Bounds on the pair-binding energy of an 11-site piece of the triangular lattice in the attractive Hubbard model

The sites, with one orbital each, lie on a triangular grid:

   1   2   3       4
 5   6   7   8   9  10
          11

The 17 nearest-neighbour bonds are 1–2–3, 5–6–7–8–9–10, 1–5, 1–6, 2–6, 2–7, 3–7, 3–8, 4–9, 4–10, 7–11 and 8–11. The Hamiltonian is H = −t Σ hᵢⱼ + U Σ nᵢ↑nᵢ↓, where hᵢⱼ = Σσ (c†ᵢσ cⱼσ + h.c.) hops along a bond. Here t = 1 and U = −3, so energies are in units of t.

E(N) is the lowest energy of this finite lattice model with N electrons and any spin. We bound Δ = E(10) + E(8) − 2E(9).

Bounds are rounded outwards (lower ones down, upper ones up). Differences and percentages come from the printed numbers.

The one-electron levels are −3.5536, −2.3181, −1.8094, −0.4963, 0.1628, 0.6677, 0.7995, 1, 1.6014, 1.8823 and 2.0636, so nine free electrons leave an open shell, with one in the orbital at 0.1628. Site by site, the frontier orbital is (0.18, −0.13, 0.42, −0.22, 0.34, −0.23, −0.34, 0.41, 0.26, −0.22, −0.40) at 0.1628.

energy | N = 8 | N = 9 | N = 10 | second difference
free electrons | −16.3548 | −16.1920 | −16.0292 | 0.0000
least interaction energy | −12 | −12 | −15 | −3
best determinant found (upper bounds) | −21.056 | −21.996 | −23.608 | −0.672
Lanczos vector (upper bounds) | −22.176 | −23.035 | −24.748 | −0.854

The Lanczos vectors have spins 0, 1/2 and 0. To prove Δ < 0, a lower bound on E(9) must exceed the mean of its neighbours' upper bounds, −23.462. For each N we minimize ⟨H⟩ over moments for which ⟨A†B⟩ is a positive semidefinite matrix and ⟨A†(Σnᵢ − N)⟩ = 0, averaging over the symmetry (4↔10), and verify the dual solution in interval arithmetic. For N = 9 every multiplet has a member with total Sᶻ = ½, so that is fixed too. Rung 0 draws A and B from 1, cᵢσ, nᵢ, nᵢ↑nᵢ↓, cᵢ↑cᵢ↓ and the spins Sᵢ, and each later rung adds a family, all together with adjoints, spin-rotated images and i ↔ j.

rung | added | most moments | seconds | E(8) ≥ | E(9) ≥ | E(10) ≥ | Δ ≥ | Δ ≤
0 | – | 625 | 0.3 | −28.355 | −28.193 | −31.030 | −13.315 | 9.462
1 | nᵢ↓cᵢ↑ on the 11 sites | 899 | 0.5 | −22.834 | −24.006 | −25.721 | −2.485 | 1.088
2 | c†ⱼ↓cᵢ↑cᵢ↓ on the 17 bonds | 2660 | 10 | −22.730 | −23.733 | −25.539 | −2.199 | 0.542

No rung decides the sign of Δ, which the trial states put at −0.854. The last brackets on the three energies are 0.554, 0.698 and 0.791 wide, which makes that on Δ 2.741 wide, or 321% of the trial states' |Δ|.

Rung 2 gives these bounds when it is told less about the sector. With only the mean number fixed, it admits an equal mixture of 8 and 10 electrons, so no list of operators could prove Δ < 0.

rung 2 with | E(8) ≥ | E(9) ≥ | E(10) ≥ | Δ ≥ | Δ ≤
no condition on Sᶻ | −22.730 | −24.241 | −25.539 | −2.199 | 1.558
only ⟨Σnᵢ⟩ = N | −22.731 | −24.241 | −25.539 | −2.200 | 1.558

These are some of the last rung's uncertified moments, with the symmetry-averaged trial states' in brackets.

moment | N = 8 | N = 9 | N = 10
⟨n₁⟩ | 0.646 (0.592) | 0.700 (0.590) | 0.751 (0.578)
⟨n₂⟩ | 0.785 (0.878) | 0.844 (0.876) | 0.929 (0.981)
⟨n₃⟩ | 0.727 (0.773) | 0.894 (0.986) | 1.054 (1.151)
⟨n₄⟩ | 0.671 (0.638) | 0.730 (0.682) | 0.784 (0.721)
⟨n₅⟩ | 0.793 (0.838) | 0.921 (0.975) | 1.115 (1.305)
⟨n₆⟩ | 0.653 (0.613) | 0.695 (0.626) | 0.748 (0.650)
⟨n₇⟩ | 0.647 (0.573) | 0.716 (0.627) | 0.734 (0.651)
Σ⟨nᵢ↑nᵢ↓⟩ | 2.609 (2.402) | 2.977 (2.693) | 3.702 (3.441)

Around other electron numbers, rung 2 gives:

N | E(N) ≥ | E(N) ≤ | Δ ≥ | trial Δ | Δ ≤
5 | −16.201 | −15.866 | – | – | –
6 | −19.058 | −18.828 | 0.974 | 1.729 | 2.189
7 | −20.481 | −20.061 | −1.666 | −0.882 | −0.042
8 | −22.730 | −22.176 | 0.138 | 1.256 | 2.364
9 | −23.733 | −23.035 | −2.199 | −0.854 | 0.542
10 | −25.539 | −24.748 | −0.490 | 1.132 | 2.714
11 | −26.253 | −25.329 | −2.573 | −0.932 | 0.916
12 | −27.692 | −26.842 | −0.825 | 1.090 | 2.790
13 | −28.256 | −27.265 | – | – | –